A Delsarte–Yudin test of the tensor product of simplices with 3 and 5 vertices as a ground state of 1/r² on S⁷

N = 15 classical particles lie on the unit sphere in ℝ⁸, and r is the chord between two. The energy E sums 1/r² over all 105 pairs, and E₀ is its minimum. The candidate is the tensor products of unit vectors to the vertices of regular simplices of 3 and 5 points.

Bounds are rounded outwards (lower ones down, upper ones up). Unlike other decimals, differences from a bound (also as percentages) use its printed value.

Inner products multiply. Changing a factor contributes −1/2 and −1/4 respectively, in 2 and 4 ways.

With t = x·y = 1 − r²/2, a pair has f(t) = 1/(2 − 2t). The zonal polynomials of S⁷ are P₁ = t, P₂ = (8t² − 1)/7, P₃ = (10t³ − 3t)/7, P₄ = (40t⁴ − 20t² + 1)/21, P₅ = (56t⁵ − 40t³ + 5t)/21, … Decimals are calculated from unrounded values, and then rounded.
t | partners n | f | P₂ | P₃ | P₄ | P₅
−1/2 | 2 | 1/3 | 1/7 | 1/28 | −1/14 | 1/28
−1/4 | 4 | 2/5 | −1/14 | 19/224 | −1/224 | −29/896
1/8 | 8 | 4/7 | −1/8 | −13/256 | 17/512 | 107/4096
So E/N = ½ Σ n f = 359/105. The candidate's structure factors S_k = 1 + Σ n P_k are S₁ = 0, S₂ = 0, S₃ = 225/224, S₄ = 495/448, S₅ = 4125/3584, so it's a 2-design. Any configuration's S_k are sums of squares, and for h = Σ c_k P_k,
2E/N = 15c₀ − h(1) + Σ n (f − h) + Σ_(k≥1) c_k S_k.
A bound needs h ≤ f and c₁, c₂, … ≥ 0.

Interpolating f at its own −1/2, −1/2, −1/4, −1/4, 1/8, 1/8 gives Newton coefficients 1/3, 2/9, 8/45, 32/225, 256/1575, 2048/11025, and h = 31894/55125 + (37154/55125) P₁ + (982/1575) P₂ + (24496/55125) P₃ + (192/875) P₄ + (256/3675) P₅. It proves E₀/N ≥ 3.0345, and misses the candidate by (c₃S₃ + c₄S₄ + c₅S₅)/2 ≈ 0.38.

In an ideal 2-design, the 14 partners would have Σt = −1, Σt² = 7/8. Radau quadrature puts them at −1 and the root of 104t + 1, that is at −1, −0.0096, with weights 0.87, 13.13. Let h touch f nearby. The divided differences of f at −1, 0, 0 are
order 0: 1/4, 1/2, 1/2
order 1: 1/4, 1/2
order 2: 1/4
Newton's products expand as
t + 1 = 1 + P₁
(t + 1)t = 1/8 + P₁ + (7/8) P₂
So h = 17/32 + (1/2) P₁ + (7/32) P₂. The slack f − h = (1/4)(t + 1)t²/(1 − t) is nonnegative on [−1, 1). Hence E₀/N ≥ (15c₀ − h(1))/2 = (15 × 17/32 − 5/4)/2, and
3.3593 ≤ E₀/N ≤ 3.4191.

These bounds differ by 0.0598, which is 7.7% of the 0.781 saved over random positions. Of the slack, 34.9% comes from t = −1/2, 31.4% from t = −1/4 and 33.7% from t = 1/8. The candidate is not a ground state: numerical descent reaches a verified E/N ≤ 3.3667, which is below the candidate's E/N by 0.0523, or 87% of the gap. So 3.3593 ≤ E₀/N ≤ 3.3667.

Lower degrees give 3.26 (degree 1, contacts at −0.071).